Ground-state bootstrap of three planar rotors with gear-like coupling

The angles φⱼ have period 2π, and nⱼ = −i ∂/∂φⱼ has no cut-off. H = n₁² + n₂² + n₃² + V, with
  V = −4 cos φ₁ − 4 cos φ₂ + cos φ₃ − 3 cos(2φ₁ + φ₂) − 3 cos(2φ₁ + φ₃).
Bound the ground energy E₀ on both sides.

Bounds, including derived ones, are rounded outwards (lower ones down, upper ones up). Gaps and growth factors come from the printed numbers.

The ground state is invariant under (φ₁, φ₂, φ₃) → (−φ₁, −φ₂, −φ₃). For an angle θ, write i[H, θ] = 2κm with [θ, m] = i, and V′ = i[m, V]. The stationarity of m sin tθ is the recursion 2κt⟨m cos tθ m⟩ = ⟨V′ sin tθ⟩ − ½κt³⟨cos tθ⟩. For instance, at t = 1:
  θ = 2φ₁ + φ₂: κ = 5, m = 0.4n₁ + 0.2n₂, V′ = 1.6 sin φ₁ + 0.8 sin φ₂ + 3 sin(2φ₁ + φ₂) + 2.4 sin(2φ₁ + φ₃)
    ⟨m cos θ m⟩ = 0.15 + 0.04⟨cos 2φ₁⟩ + 0.08⟨cos(φ₁ + φ₂)⟩ + 0.12⟨cos(φ₂ − φ₃)⟩ − 0.25⟨cos(2φ₁ + φ₂)⟩ − 0.08⟨cos(3φ₁ + φ₂)⟩ − 0.04⟨cos(2φ₁ + 2φ₂)⟩ − 0.15⟨cos(4φ₁ + 2φ₂)⟩ − 0.12⟨cos(4φ₁ + φ₂ + φ₃)⟩
  θ = 2φ₁ + φ₃: κ = 5, m = 0.4n₁ + 0.2n₃, V′ = 1.6 sin φ₁ − 0.2 sin φ₃ + 2.4 sin(2φ₁ + φ₂) + 3 sin(2φ₁ + φ₃)
    ⟨m cos θ m⟩ = 0.15 − 0.01⟨cos 2φ₁⟩ + 0.08⟨cos(φ₁ + φ₃)⟩ + 0.12⟨cos(φ₂ − φ₃)⟩ − 0.25⟨cos(2φ₁ + φ₃)⟩ − 0.08⟨cos(3φ₁ + φ₃)⟩ + 0.01⟨cos(2φ₁ + 2φ₃)⟩ − 0.12⟨cos(4φ₁ + φ₂ + φ₃)⟩ − 0.15⟨cos(4φ₁ + 2φ₃)⟩

For a real periodic F, H is the local energy ε = (H exp F)/exp F plus a positive form in the operators ∂ⱼ − ∂ⱼF. Take
  F = cos φ₁ + 1.2 cos φ₂ + 0.3 cos(2φ₁ + φ₂) + 0.3 cos(2φ₁ + φ₃)
  ∂₁F = −sin φ₁ − 0.6 sin(2φ₁ + φ₂) − 0.6 sin(2φ₁ + φ₃)
  ∂₂F = −1.2 sin φ₂ − 0.3 sin(2φ₁ + φ₂)
  ∂₃F = −0.3 sin(2φ₁ + φ₃)
  ε = −1.67 − 3 cos φ₁ − 2.8 cos φ₂ + cos φ₃ + 0.14 cos 2φ₁ − 0.6 cos(φ₁ + φ₂) − 0.6 cos(φ₁ + φ₃) + 0.72 cos 2φ₂ − 0.36 cos(φ₂ − φ₃) − 1.5 cos(2φ₁ + φ₂) − 1.5 cos(2φ₁ + φ₃) + 0.6 cos(3φ₁ + φ₂) + 0.6 cos(3φ₁ + φ₃) + 0.36 cos(2φ₁ + 2φ₂) + 0.225 cos(4φ₁ + 2φ₂) + 0.36 cos(4φ₁ + φ₂ + φ₃) + 0.225 cos(4φ₁ + 2φ₃)
A sum of squares proves ε ≥ −8.7, so E₀ ≥ −8.7.

At level L, an operator O combines products of up to L of V's exponentials, and of up to L − 1 with one nⱼ. Every state has ⟨O†O⟩ ≥ 0, and the ground state is stationary and has ⟨O†[H, O]⟩ ≥ 0 too. The least and greatest ⟨H⟩ that they allow bound E₀, by exactly checked semidefinite duals. The gap is from the lower bound to the best trial energy, relative to the zero-point energy, E₀ − min V ≈ 5.51.

L | operators | lower, from ⟨O†O⟩ alone | lower | upper | gap | seconds
1 | 14 | −8.07 | −7.91 | none | 0.076 | 0.1
2 | 82 | −7.517 | −7.4969 | −4.42 | 7.3×10⁻⁴ | 24

Trial states give E₀ ≤ −7.12 (a product state) and E₀ ≤ −7.4929 (all |nⱼ| ≤ 9). With constraints left out at level 2:

restriction | lower | distance from the best trial energy grows by
no exponential multiplies an nⱼ | −7.538 | ×11
no new operator uses 2φ₁ + φ₂ | −7.4992 | ×1.6
no new operator uses 2φ₁ + φ₃ | −7.512 | ×4.8

The constraints bound other means too. The last two columns are uncertified.

mean of | certified at level 2, with ⟨H⟩ ≤ the trial energy | an optimum of ⟨O†O⟩ ≥ 0 at level 1 | product state
cos(2φ₁ + φ₂) | [0.6183, 0.6238] | 0.64 | 0.60
cos(2φ₁ + φ₃) | [0.509, 0.548] | 0.58 | 0.45
cos φ₁ | [0.8877, 0.8916] | 0.86 | 0.92
cos φ₂ | [0.8354, 0.8383] | 0.82 | 0.86

O = 0.3 sin φ₁ − 0.2 sin φ₂ − sin φ₃ − 0.1 sin(2φ₁ + φ₃) has zero mean, ⟨O[H, O]⟩ ≤ 0.678 and ⟨O²⟩ ≥ 0.653, so E₁ − E₀ ≤ 1.039 (diagonalization gives 0.922). The harmonic approximation min V + ½Σω, with min V ≈ −13 and ω ≈ 0.87, 3.42, 7.84, gives −6.935, which is provably too high.